Three different atoms in a one-dimensional trap

Atoms A, B and C of masses 3, 2 and 4 move on a continuous line, each in a harmonic trap with ħ = ω = 1. Pairs repel by gδ(x − x′), with g(AB) = 5, g(AC) = 3 and g(BC) = 10. E is the third level of even parity of the internal motion, without the centre of mass's ½.

Bounds are rounded outwards (lower ones down, upper ones up). Gaps come from the printed numbers.

In mass-scaled coordinates this is a plane oscillator, where a pair of reduced mass μ makes a δ line of strength γ = g√μ: 5√(6/5) = 5.4772 for AB, 3√(12/7) = 3.9279 for AC and 10√(4/3) = 11.547 for BC. Each ordering fills a wedge of angle φ, with cos²φ = (6/5) × (12/7)/3² = 8/35 (61.439°) for BAC, cos²φ = (6/5) × (4/3)/2² = 2/5 (50.768°) for ABC and cos²φ = (12/7) × (4/3)/4² = 1/7 (67.792°) for ACB. Free levels are 1, 3, 3, 3, 5, 5, 5, 5, …, and hard cores on all three pairs give 1 + 180°/50.768° in ABC, so 3 ≤ E ≤ 4.546.

In the free states with (2, 0), (1, 1) and (0, 2) quanta along and across AB, √π V = 5.4772 × [[1, 0, 0], [0, 0, 0], [0, 0, 1/2]] + 3.9279 × [[0.3498, −0.0933, 0.2645], [−0.0933, 0.5290, 0.3902], [0.2645, 0.3902, 0.6212]] + 11.547 × [[17/50, −0.0693, 9/25], [−0.0693, 18/25, −0.2771], [9/25, −0.2771, 11/25]] ≈ [[10.777, −1.167, 5.196], [−1.167, 10.392, −1.667], [5.196, −1.667, 10.259]], with eigenvalues 5.281, 9.761 and 16.386, so first order estimates 3 + 9.761/√π = 8.507, beyond even the hard-core value.

Weinstein weakens each line by letting it act on only n Hermite modes. With G their free resolvent, each negative eigenvalue of 1/γ + G(ε) is a level lifted above ε. Take ε = 3.43 and the mode exp(−x²/2), which leaves 2.93 for the motion across. On one line G = Γ(−1.215)/2Γ(−0.715) = −0.5121. Between lines √π G = Σⱼ C(2j, j) 4⁻ʲ cos²ʲφ/(2j + 1 − ε):
AB and AC: −1/2.43 − (4/35)/0.43 + (24/1225)/1.57 + (32/8575)/3.57 + 0.000746/5.57 + …, so the whole series gives G = −0.3744
AB and BC: −1/2.43 − (1/5)/0.43 + (3/50)/1.57 + (1/50)/3.57 + (7/1000)/5.57 + …, so G = −0.4689
AC and BC: −1/2.43 − (1/14)/0.43 + (3/392)/1.57 + (5/5488)/3.57 + 0.000114/5.57 + …, so G = −0.3230.
On AB, AC and BC, 1/γ + G = [[0.1826 − 0.5121, −0.3744, −0.4689], [−0.3744, 0.2546 − 0.5121, −0.3230], [−0.4689, −0.3230, 0.0866 − 0.5121]], with eigenvalues −1.13, −0.0082 and 0.122. Of four free levels under 3.43, two can stay, so E ≥ 3.43. At 3.48, [[−0.251, −0.354, −0.436], [−0.354, −0.179, −0.308], [−0.436, −0.308, −0.347]] lifts one of four, too few.

Rayleigh–Ritz with polynomials in each wedge's polar coordinates gives upper bounds. Gaps are relative to the shift from 3, about 1.27.
n | trial functions | lower | upper | gap | time
1 | hard cores | 3.43 | 4.55 | 88% | 70 ms
2 | 19 | 4.25 | 4.45 | 16% | 80 ms
4 | 61 | 4.27456 | 4.27471 | 0.012% | 80 ms
8 | 127 | 4.274661 | 4.274672 | 0.00087% | 0.12 s
16 | 271 | 4.2746687 | 4.2746715 | 0.00022% | 0.25 s
32 | 433 | 4.27467051 | 4.27467148 | 7.6×10⁻⁵% | 0.57 s
So 4.27467051 ≤ E ≤ 4.27467148. Eight modes give 4.049 without AB (whose trial ⟨V⟩ is 0.121), 4.195 without AC (whose trial ⟨V⟩ is 0.020) and 3.845 without BC (whose trial ⟨V⟩ is 0.091).

The same methods enclose the other low levels of this symmetry.
level | free | bounds (lower at n = 8) | all cores hard
lowest | 1 | [3.26310, 3.26378] | 1 + 180°/67.792° ≈ 3.655 in ACB
second | 3 | [3.685479, 3.685501] | 1 + 180°/61.439° ≈ 3.930 in BAC
fourth | 3 | [5.1731, 5.1760] | 3 + 180°/67.792° ≈ 5.655 in ACB
fifth | 5 | [5.659187, 5.659245] | 3 + 180°/61.439° ≈ 5.930 in BAC
sixth | 5 | [5.900824, 5.900836] | 1 + 360°/67.792° ≈ 6.310 in ACB

Scaling all couplings:
g(AB), g(AC), g(BC) | lower at n = 16 | upper
0.5, 0.3, 1 | 3.435581 | 3.435593
2.5, 1.5, 5 | 4.0698259 | 4.0698347
10, 6, 20 | 4.3993902 | 4.3993910
50, 30, 100 | 4.5140305 | 4.5140312